Delsarte–Yudin bounds for 7 particles on the sphere S³ with the harmonic contact repulsion max(0, 1 − r/1.7)²

N = 7 classical particles lie on the unit sphere in ℝ⁴, and r is the chord between two. The energy E sums max(0, 1 − r/1.7)² over all 21 pairs, and E₀ is its minimum. Particles may coincide.

Bounds are rounded outwards (lower ones down, upper ones up). Gaps and the slack on the trial come from the printed bounds, and shares of the slack are rounded so that they add up.

Write max(0, 1 − r/1.7)² as f(t), with t = x·y = 1 − r²/2. The zonal polynomials of S³ are P₁ = t, P₂ = (4t² − 1)/3, P₃ = 2t³ − t, P₄ = (16t⁴ − 12t² + 1)/5, P₅ = (16t⁵ − 16t³ + 3t)/3, … By the addition theorem, each structure factor S_k = 1 + (2/7) Σ_pairs P_k(t) is a sum of squares. For h = Σ c_k P_k,
E = 24.5 c₀ − 3.5 h(1) + Σ_pairs (f − h) + 3.5 Σ_(k≥1) c_k S_k,
so E₀ ≥ 24.5 c₀ − 3.5 h(1) if h ≤ f and c₁, c₂, … ≥ 0. Numerically f = 0.0925 + 0.227 P₁ + 0.219 P₂ + 0.120 P₃ + 0.0603 P₄ + 0.0465 P₅ + 0.0335 P₆ + 0.0224 P₇ + 0.0199 P₈ + … No coefficient with 1 ≤ k ≤ 20 is below −10⁻⁵.

Linear programs find h, and interval arithmetic proves h ≤ f. The dual optimum (uncertified) gives a particle w partners at each contact point t, and its first negative S_k shows the least degree worth trying next.
degree | t (w) with w ≥ 0.01 | f(t) | lower bound | next S_k ≤ −0.002 (k ≤ 20) | seconds
1 | −0.167 (6) | 0.01 | 0.216 | S₂ = −0.78 | 0.07
2 | −1 (0.74), −0.05 (5.3) | 0, 0.022 | 0.4011 | – | 0.06

The best of 300 descents has, numerically, 2 kinds of site (6 + 1). Its pairs lie at t = −0.958 (×3), −0.144 (×6), 0.021 (×12), where f = 0, 0.01214, 0.03126 (at the unrounded t). Its S_k start 0.0026, 0.099, 0.48, 2.5, 0.36, 0.77, 0.85, 1.6. Its verified energy gives 0.4011 ≤ E₀ ≤ 0.4480. Relative to the upper bound, the gap is 52% at degree 1 and 10% at 2.

A short certificate is exactly
h = 0.0533 + 0.13 P₁ + 0.076 P₂,
with h ≤ f proved on 9 subintervals. It has h(1) = 0.2593 against f(1) = 1, so E₀ ≥ 0.3983. Its slack on the trial is 0.0497. From unrounded values, the S_k supply 55.6% of that, including S₁ (2.4%) and S₂ (53.2%). The table shares out the rest, assigning the trial's pairs to the nearest local minimum of f − h.
t | P₁, P₂ | f | h | pairs | share of slack
−1 | −1, 1 | 0 | −0.0007 | 3 | 21.5%
−0.05 | −0.05, −0.33 | 0.0218 | 0.0217 | 18 | 22.9%

The same h gives E₀ ≥ 0.02665N² − 0.12965N for every N.
N | lower | upper
5 | 0.0180 | 0.0489
6 | 0.1815 | 0.2355
7 | 0.3983 | 0.4480
8 | 0.66840 | 0.67827
9 | 0.991 | 1.155